A particle in a polyiamond of 36 triangles

·· ▼A ▲B ▼C ▲D ▼E ▲F ·· ·· ··
▼G ▲H ▼I ▲J ▼K ▲L ▼M ▲N ▼O ··
▲P ▼Q ▲R ▼S ▲T ▼U ▲V ▼W ▲X ▼Y
▼Z ▲a ▼b ▲c ▼d ▲e ▼f ▲g ▼h ··
·· ·· ·· ▼i ·· ▼j ·· ·· ·· ··

These equilateral triangles of side 1 are joined along their common edges. Bound the lowest eigenvalue λ₁ of the continuum −∇² with hard walls. Then enclose the next levels.

Bounds are rounded outwards (lower ones down, upper ones up), and the tabulated levels μ are rounded down. Gaps and ratios come from the printed bounds.

The area is 9√3, so Faber–Krahn gives λ₁ ≥ 1.165. Along the three lattice directions, chord lengths ℓ are at most (5, 5, 4) in I, J, S, T, d and e; (5, 4, 4) in H, K, L, M, N, Q, R, U, V, W, b, c and f; (5, 4, 3) in B. Each chord costs at least π²/ℓ², |∇ψ|² is 2/3 of the three squared derivatives' sum, and no triangle, listed or not, has a smaller Σ1/ℓ² than the first, so λ₁ ≥ (2π²/3)(1/25 + 1/25 + 1/16) ≥ 0.9376.

Crouzeix–Raviart functions are linear on each triangle and match only at edge midpoints. Their lowest level μ obeys μu = 16u − 4s, where s sums u over the other edges of an edge's two triangles. By Collatz–Wielandt, the largest s/u for any positive u on the 44 inner edges bounds μ from below:

edge | u | s | s/u ≤
AB | 21 | 28 + 49 = 77 | 3.667
BC | 28 | 21 + 49 + 33 = 103 | 3.679
BI | 49 | 21 + 28 + 55 + 76 = 180 | 3.674
CD | 33 | 28 + 31 + 63 = 122 | 3.697
DE | 31 | 33 + 63 + 19 = 115 | 3.710
DK | 63 | 33 + 31 + 85 + 84 = 233 | 3.699
EF | 19 | 31 + 39 = 70 | 3.685
FM | 39 | 19 + 72 + 52 = 143 | 3.667
GH | 28 | 55 + 49 = 104 | 3.715
HI | 55 | 49 + 28 + 49 + 76 = 202 | 3.673
HQ | 49 | 28 + 55 + 34 + 63 = 180 | 3.674
IJ | 76 | 49 + 55 + 85 + 93 = 282 | 3.711
JK | 85 | 63 + 76 + 93 + 84 = 316 | 3.718
JS | 93 | 76 + 85 + 86 + 98 = 345 | 3.710
KL | 84 | 63 + 85 + 72 + 92 = 312 | 3.715
LM | 72 | 39 + 84 + 92 + 52 = 267 | 3.709
LU | 92 | 84 + 72 + 98 + 87 = 341 | 3.707
MN | 52 | 39 + 72 + 28 + 51 = 190 | 3.654
NO | 28 | 52 + 51 = 103 | 3.679
NW | 51 | 52 + 28 + 67 + 42 = 189 | 3.706
PQ | 34 | 49 + 13 + 63 = 125 | 3.677
PZ | 13 | 34 + 13 = 47 | 3.616
QR | 63 | 49 + 34 + 86 + 64 = 233 | 3.699
RS | 86 | 93 + 63 + 64 + 98 = 318 | 3.698
Rb | 64 | 63 + 86 + 35 + 52 = 236 | 3.688
ST | 98 | 93 + 86 + 98 + 87 = 364 | 3.715
TU | 98 | 92 + 98 + 87 + 87 = 364 | 3.715
Td | 87 | 98 + 98 + 63 + 64 = 323 | 3.713
UV | 87 | 92 + 98 + 67 + 66 = 323 | 3.713
VW | 67 | 51 + 87 + 66 + 42 = 246 | 3.672
Vf | 66 | 87 + 67 + 54 + 37 = 245 | 3.713
WX | 42 | 51 + 67 + 17 + 21 = 156 | 3.715
XY | 17 | 42 + 21 = 63 | 3.706
Xh | 21 | 42 + 17 + 16 = 75 | 3.572
Za | 13 | 13 + 35 = 48 | 3.693
ab | 35 | 64 + 13 + 52 = 129 | 3.686
bc | 52 | 64 + 35 + 63 + 31 = 193 | 3.712
cd | 63 | 87 + 52 + 31 + 64 = 234 | 3.715
ci | 31 | 52 + 63 = 115 | 3.710
de | 64 | 87 + 63 + 54 + 32 = 236 | 3.688
ef | 54 | 66 + 64 + 32 + 37 = 199 | 3.686
ej | 32 | 64 + 54 = 118 | 3.688
fg | 37 | 66 + 54 + 16 = 136 | 3.676
gh | 16 | 21 + 37 = 58 | 3.625

So μ ≥ 16 − 4×316/85 = 96/85, from JK. Liu's bound 1/λ₁ ≤ 1/μ + (0.1893h)² allows for what such functions miss on triangles of side h. With h = 1 it gives λ₁ ≥ 1.085. From above, take a continuous piecewise linear ψ with these values on the lattice with h = 1/2, where dots lie on the wall:

     ·   ·   ·   ·   ·   ·   ·
       ·   2   5   6   6   4   ·
 ·   ·   ·   7  11  12  11   7   ·   ·   ·
   ·   3   8  13  16  16  13   8   3   ·
     ·   7  13  18  19  17  13   7   ·   ·   ·
   ·   5  11  15  18  18  16  11   6   2   ·
 ·   3   7  11  14  15  14  11   7   3   ·
   ·   3   5   8   9   9   8   5   3   ·
     ·   ·   ·   3   ·   3   ·   ·   ·
               ·   ·   ·   ·
                 ·       ·

With Σψ² = 5794 and Σψψ′ = 15825 over neighbouring pairs, λ₁ ≤ 32(17382 − 15825)/(17382 + 15825) ≤ 1.501. On finer meshes, the same two methods give:

h | edges | μ | lower | upper | gap/upper | time
1/2 | 196 | 1.3154 | 1.300 | 1.491 | 13% | 10 ms
1/4 | 824 | 1.3616 | 1.357 | 1.427 | 4.9% | 20 ms
1/8 | 3376 | 1.3794 | 1.378 | 1.405 | 1.9% | 50 ms
1/16 | 13664 | 1.3864 | 1.386 | 1.397 | 0.79% | 1.3 s (also bounding λ₂ to λ₉)

The finest mesh also proves λ₂ ≥ ρ = 3.1. For a normalized trial state u of energy Λ < ρ and a field σ with div σ = −Λu, let η² = ∫|σ − ∇u|². Lehmann–Goerisch gives 1/λ₁ ≤ 1/Λ + ρη²/(Λ²(ρ − Λ)).

degree | triangles | η² | lower | upper Λ | gap/upper | time
2 | 144 | 0.019 | 1.370 | 1.4048 | 2.5% | 20 ms
4 | 144 | 0.00472 | 1.3856 | 1.39421 | 0.62% | 20 ms
2 | 284, graded | 0.0026 | 1.3888 | 1.3936 | 0.34% | 20 ms
4 | 424, graded | 2.23×10⁻⁵ | 1.391239 | 1.3912801 | 0.0030% | 0.1 s

With λ₆ ≥ 7.49 and five trial states of degree 4, the matrix form of the same bound gives:

level | Liu, h = 1/16 | lower | upper | upper over λ₁'s
2 | 3.108 | 3.11985 | 3.12002 | 2.24
3 | 3.773 | 3.78543 | 3.78562 | 2.72
4 | 5.601 | 5.62754 | 5.62838 | 4.05
5 | 6.058 | 6.07763 | 6.07821 | 4.37